An electron in a layer with an electric field, a magnetic field and Robin walls: Temple and Lehmann bounds

In effective atomic units, H = −½ d²/dz² + 0.01z + 0.00125(z − 5)² acts in the 1D continuum region 0 < z < 10, with ∂ψ/∂z = 0.25ψ at z = 0 and ∂ψ/∂z = 0 at z = 10. The electric force is 0.01, towards the left wall. A magnetic field B = 0.05 lies in the plane of the walls, and the momentum along them centres its parabola at z = 5. Enclose E, the lowest level.

Bounds, including intermediate ones, are rounded outwards (lower ones down, upper ones up). Gaps and percentages come from the printed numbers.

If E < ρ ≤ E₂, the second level, then (H − E)(H − ρ) ≥ 0. That gives Temple's E ≥ ⟨H⟩ − variance/(ρ − ⟨H⟩) whenever ⟨H⟩ < ρ. Since 0.03125 − 0.0025z + 0.00125z² ≥ 0.03, and the second level without it is at least 0.06963, E₂ ≥ 0.09963. Rounding down, take ρ = 0.099.

Put z = 10x and write ψ = f(x). On 0 < x < 1,
  Hf = [−4f″ + (25 − 20x + 100x²)f]/800.
The measure is dx, and f needs f′(0) = (5/2)f(0) and f′(1) = 0. The first three basis functions are
  f₁ = 4 + 10x − 5x²,  Hf₁ = 7/40 + (17/80)x + (3/32)x² + (11/8)x³ − (5/8)x⁴
  f₂ = 3x² − 2x³,  Hf₂ = −3/100 + (3/50)x + (3/32)x² − (11/80)x³ + (17/40)x⁴ − (1/4)x⁵
  f₃ = 4x³ − 3x⁴,  Hf₃ = −(3/25)x + (9/50)x² + (1/8)x³ − (31/160)x⁴ + (23/40)x⁵ − (3/8)x⁶
i, j | ⟨fᵢ, fⱼ⟩ | ⟨fᵢ, Hfⱼ⟩ | ⟨Hfᵢ, Hfⱼ⟩
1, 1 | 56 | 1445/336 | 1913/5040
1, 2 | 25/6 | 4143/11200 | 209863/5376000
2, 2 | 13/35 | 9887/252000 | 714281/147840000
1, 3 | 358/105 | 10819/33600 | 365837/9856000
2, 3 | 9/28 | 5189/144000 | 937319/197120000
3, 3 | 2/7 | 2984/86625 | ≈0.00498771624

Alone, f₁ has ⟨H⟩ = 1445/18816 ≈ 0.07680 and variance 8.802e-4. Subtracting 8.802e-4/0.0222 ≈ 0.03965 gives E ≥ 0.0371.
The 2×2 secular equation ε² − 0.2070104ε + 0.009275136 ≈ 0 has roots 0.065582 and 0.14143 (rounded up), so E ≤ 0.065582. Lehmann's vector, which maximizes the Temple bound, is near
  f = 2f₁ − 13f₂ = 8 + 20x − 49x² + 26x³,
  Hf = 37/50 − (71/200)x − (33/32)x² + (363/80)x³ − (271/40)x⁴ + (13/4)x⁵,
with ⟨H⟩ ≈ 0.06558 and variance 4.744e-5. Subtracting 4.744e-5/0.03342 ≈ 0.00142 gives E ≥ 0.06416.
The 3×3 secular equation ε³ − 0.493527ε² + 0.0682278ε − 0.00263202 ≈ 0 has roots 0.065467, 0.13917 and 0.28890 (rounded up), so E ≤ 0.065467. Lehmann's vector is near
  f = 3f₁ − 13f₂ − 6f₃ = 12 + 30x − 54x² + 2x³ + 18x⁴,
  Hf = 183/200 + (231/400)x − (807/400)x² + (413/80)x³ − (499/80)x⁴ − (1/5)x⁵ + (9/4)x⁶,
with ⟨H⟩ ≈ 0.065490 and variance 1.735e-5. Subtracting 1.735e-5/0.03351 ≈ 0.000518 gives E ≥ 0.064972.

More polynomials close the gap, which is given relative to Δ = E₂ − E ≈ 0.0729:
functions | Ritz upper | Temple with Ritz's vector | Lehmann lower | gap/Δ | seconds
1 | 0.077 | 0.037 | 0.037 | 0.55 | 0.002
2 | 0.0656 | 0.0641 | 0.0641 | 0.021 | 0.003
3 | 0.06547 | 0.06491 | 0.06497 | 0.0069 | 0.004
4 | 0.065431 | 0.065402 | 0.065405 | 3.6e-4 | 0.005
6 | 0.065429808 | 0.065429754 | 0.065429762 | 6.3e-7 | 0.008
8 | 0.0654298067 | 0.0654298044 | 0.0654298049 | 2.5e-8 | 0.01

The lower bound that each floor gives, with three functions (the last is min Hψ/ψ for a polynomial with one node):
floor | ρ | Lehmann
potential's minimum | 0.09963 | 0.064987
local energy | 0.1383 | 0.065421
At ρ = 0.099, raising the lower bound from 0.06497 to 0.0654298049 closes 92% of the 3-function gap.

Local-energy bounds on the same level with ∂ψ/∂z = −σψ at z = 10:
σ | lower | upper
0 | 0.065429 | 0.065430
0.1 | 0.066751 | 0.066752
1 | 0.069831 | 0.069832
∞ (ψ = 0) | 0.071307 | 0.071308